The lowest δ level of BH⁵⁺ at R = 1.4, by local energies

In atomic units and in the 3D continuum, one electron has h = −∇²/2 − 5/r₁ − 1/r₂, with the two centres fixed 1.4 apart. Bound its lowest energy E with angular momentum 2 about the axis.

Final and intermediate bounds are rounded outwards (lower ones down, upper ones up), with their coefficients and those of P rounded in the safe direction. Gaps come from the printed bounds.

1. The united atom. Giving the centres 5/6 and 1/6 of the kinetic energy makes h an average of two atoms of charge 6, whose lowest level here has n = 3: E ≥ −6²/18 = −2.

2. Separation. Put ξ = (r₁ + r₂)/1.4, η = (r₂ − r₁)/1.4, x = (1 − η)/2 and ψ = ρ²e^(2iφ)·(ξ + c)^σ·e^(βη − pξ)P(x), with σ = 8.4/(2p) − 3. Then hψ/ψ + 2p²/1.4² = (GP/P − f)/(2r₁r₂), where y = 1/(ξ + c),
f = σ[2pc + σ + 5 − 2(p(c² − 1) + c(σ + 2))y + (σ − 1)(c² − 1)y²] and GP = x(1 − x)(4(p² − β²)P + 4βP′ − P″) + (1 − 2x)((6β − 5.6)P − 3P′).
By Barta's inequality, P > 0 and GP ≥ P·max f prove that h, at angular momentum 2, is at least −2p²/R², with R the distance between the centres. P comes from the power series, and a polynomial is nonnegative on [0, 1] if its coefficients' running sums are. Here ρ and φ are cylindrical coordinates.
At p = 1.353, σ = 8.4/2.706 − 3 ≈ 0.10421, and c = 0.55 gives f ≤ 0.6871 − 0.0445y + 0.0652y² ≤ 0.6871 for 0 < y ≤ 1/1.55.
With β = 0.9, P = 1 − 0.3x + 0.23x² has GP − 0.6871P = 0.0129 + 0.028566x + 0.3248002x² + 0.59969108x³ − 0.93896028x⁴, with running sums 0.0129, 0.041466, 0.3662662, 0.96595728, 0.026997.
So E ≥ −2·1.353²/1.4² ≥ −1.86797.
At p = 1.3479, σ = 8.4/2.6958 − 3 ≈ 0.11596, and c = 0.544 gives f ≤ 0.76330 − 0.04686y + 0.07218y² ≤ 0.7633 for 0 < y ≤ 1/1.544.
With β = 0.8, P = 1 − 0.5211x + 0.2909x² − 0.0565x³ + 0.0257x⁴ has GP − 0.7633P = 0.00065327x + 0.000524745796x² − 0.00083538632x³ + 0.030654093864x⁴ + 0.099103154008x⁵ − 0.120978577348x⁶, with running sums 0, 0.00065327, 0.001178015796, 0.000342629476, 0.03099672334, 0.130099877348, 0.0091213.
So E ≥ −2·1.3479²/1.4² ≥ −1.85392.

3. A trial state. Take ρ²e^(2iφ)·e^(−1.3ξ)Y with Y = 1 + η + 0.6η² + 0.2η³. The volume element is (ξ² − η²)dξ dη. So for charges Z₁ and Z₂ and a decay rate w in ξ, ⟨h⟩ = 2⟨w²(ξ² − 1) + (1 − η²)Y′²/Y² − R(Z₁ + Z₂)ξ − R(Z₁ − Z₂)η⟩/(R²⟨ξ² − η²⟩), with separate averages over ξ and η. The prefactor is harmonic, so it only changes the weights. The weight (ξ² − 1)²e^(−2.6ξ) on ξ > 1 gives ⟨ξ⟩ = 14017/5707 and ⟨ξ²⟩ ≈ 6.667938. Also
Y² = 1 + 2η + 2.2η² + 1.6η³ + 0.76η⁴ + 0.24η⁵ + 0.04η⁶ and (1 − η²)Y′² = 1 + 2.4η + 1.64η² − 0.96η³ − 2.28η⁴ − 1.44η⁵ − 0.36η⁶.
The weight (1 − η²)²Y² has mean 62432/86625 on |η| < 1, and gives ⟨η⟩ = 530/1951, ⟨η²⟩ = 4965/25363 and ⟨(1 − η²)Y′²/Y²⟩ = 1614/1951. So
⟨h⟩ ≈ 2(1.3²·5.667938 + 0.8272681 − 8.4·2.456107 − 5.6·0.2716556)/(1.4²(6.667938 − 0.1957576)), and ⟨h⟩ ≤ −1.85195.

Result: −1.85392 ≤ E ≤ −1.85195. Relative to the trial state's total binding, 1.85195, the gaps are 8.0% (united atom), 0.87% (P of degree 2) and 0.11% (P of degree 4). Numerical separation gives −1.85232 (uncertified), 0.0016 above the lower bound and 0.00037 below the upper. At p = 1.3479, the best functions of ξ and η would have max f ≈ 0.756297 and min GP/P ≈ 0.766295 (uncertified), where the proof has 0.7633 for both.
With the centres' own energy 5/1.4, the total lies between 1.71750 and 1.71948, at least 3.10638 above the separated limit −25/18.

Second case. One electron has h = −∇²/2 − 5/r₁ − 1/r₂, with the two centres fixed 3.6 apart.

1. The united atom. As in the last case.

2. Separation. Put ξ = (r₁ + r₂)/3.6, η = (r₂ − r₁)/3.6, x = (1 − η)/2 and ψ = ρ²e^(2iφ)·(ξ + c)^σ·e^(βη − pξ)P(x), with σ = 21.6/(2p) − 3. Then hψ/ψ + 2p²/3.6² = (GP/P − f)/(2r₁r₂), where y = 1/(ξ + c),
f = σ[2pc + σ + 5 − 2(p(c² − 1) + c(σ + 2))y + (σ − 1)(c² − 1)y²] and GP = x(1 − x)(4(p² − β²)P + 4βP′ − P″) + (1 − 2x)((6β − 14.4)P − 3P′).
At p = 3.29, σ = 21.6/6.58 − 3 ≈ 0.28267, and c = 0.73 gives f ≤ 2.852 − 0.073y + 0.095y² ≤ 2.852 for 0 < y ≤ 1/1.73.
With β = 2.4, P = 1 − 0.951x + 1.016x² has GP − 2.852P = 0.001 + 0.005052x + 0.4429316x² + 20.3371388x³ − 20.5805024x⁴, with running sums 0.001, 0.006052, 0.4489836, 20.7861224, 0.20562.
So E ≥ −2·3.29²/3.6² ≥ −1.67039.
At p = 3.269, σ = 21.6/6.538 − 3 ≈ 0.30376, and c = 0.722 gives f ≤ 3.0450 − 0.0597y + 0.1013y² ≤ 3.045 for 0 < y ≤ 1/1.722.
With β = 2.5, P = 1 − 0.82x + 0.68x² − 0.11x³ + 0.27x⁴ has GP − 3.045P = 0.015 − 0.009656x − 0.00530808x² + 0.051116x³ + 9.27294924x⁴ − 4.38073128x⁵ − 4.79126988x⁶, with running sums 0.015, 0.005344, 0.00003592, 0.05115192, 9.32410116, 4.94336988, 0.1521.
So E ≥ −2·3.269²/3.6² ≥ −1.64913.
At p = 3.265, σ = 21.6/6.53 − 3 ≈ 0.30781, and c = 0.72 gives f ≤ 3.0810 − 0.0549y + 0.1027y² ≤ 3.0838 for 0 < y ≤ 1/1.72.
With β = 2.5, P = 1 − 0.828x + 0.656x² − 0.154x³ + 0.181x⁴ + 0.109x⁵ has GP − 3.0838P = 0.0002 + 0.0014864x + 0.010662x² − 0.0055992x³ + 0.0071032x⁴ + 9.0817673x⁵ − 6.8509448x⁶ − 1.9228581x⁷, with running sums 0.0002, 0.0016864, 0.0123484, 0.0067492, 0.0138524, 9.0956197, 2.2446749, 0.3218168.
So E ≥ −2·3.265²/3.6² ≥ −1.64510.

3. A trial state. Take ρ²e^(2iφ)·e^(−3.13ξ)Y with Y = 1 + 2.5η + 4η² + 5η³ + 3η⁴. The weight (ξ² − 1)²e^(−6.26ξ) on ξ > 1 gives ⟨ξ⟩ ≈ 1.544161 and ⟨ξ²⟩ ≈ 2.480026. Also
Y² = 1 + 5η + 14.25η² + 30η³ + 47η⁴ + 55η⁵ + 49η⁶ + 30η⁷ + 9η⁸ and (1 − η²)Y′² = 6.25 + 40η + 132.75η² + 260η³ + 278η⁴ + 60η⁵ − 273η⁶ − 360η⁷ − 144η⁸.
The weight (1 − η²)²Y² has mean 51566/15015 on |η| < 1, and gives ⟨η⟩ = 44240/77349, ⟨η²⟩ = 9901/25783 and ⟨(1 − η²)Y′²/Y²⟩ ≈ 4.793210. So
⟨h⟩ ≈ 2(3.13²·1.480026 + 4.793210 − 21.6·1.544161 − 14.4·0.5719531)/(3.6²(2.480026 − 0.3840127)), and ⟨h⟩ ≤ −1.64164.

Result: −1.64510 ≤ E ≤ −1.64164. Relative to the trial state's total binding, 1.64164, the gaps are 21.8% (united atom), 1.8% (P of degree 2), 0.46% (P of degree 4) and 0.21% (P of degree 5). Numerical separation gives −1.64265 (uncertified). At p = 3.265, the best functions of ξ and η would have max f ≈ 3.07736 and min GP/P ≈ 3.11041 (uncertified), where the proof has 3.0838 for both.
With the centres' own energy 5/3.6, the total lies between −0.25622 and −0.25275, at least 1.13266 above the separated limit −25/18.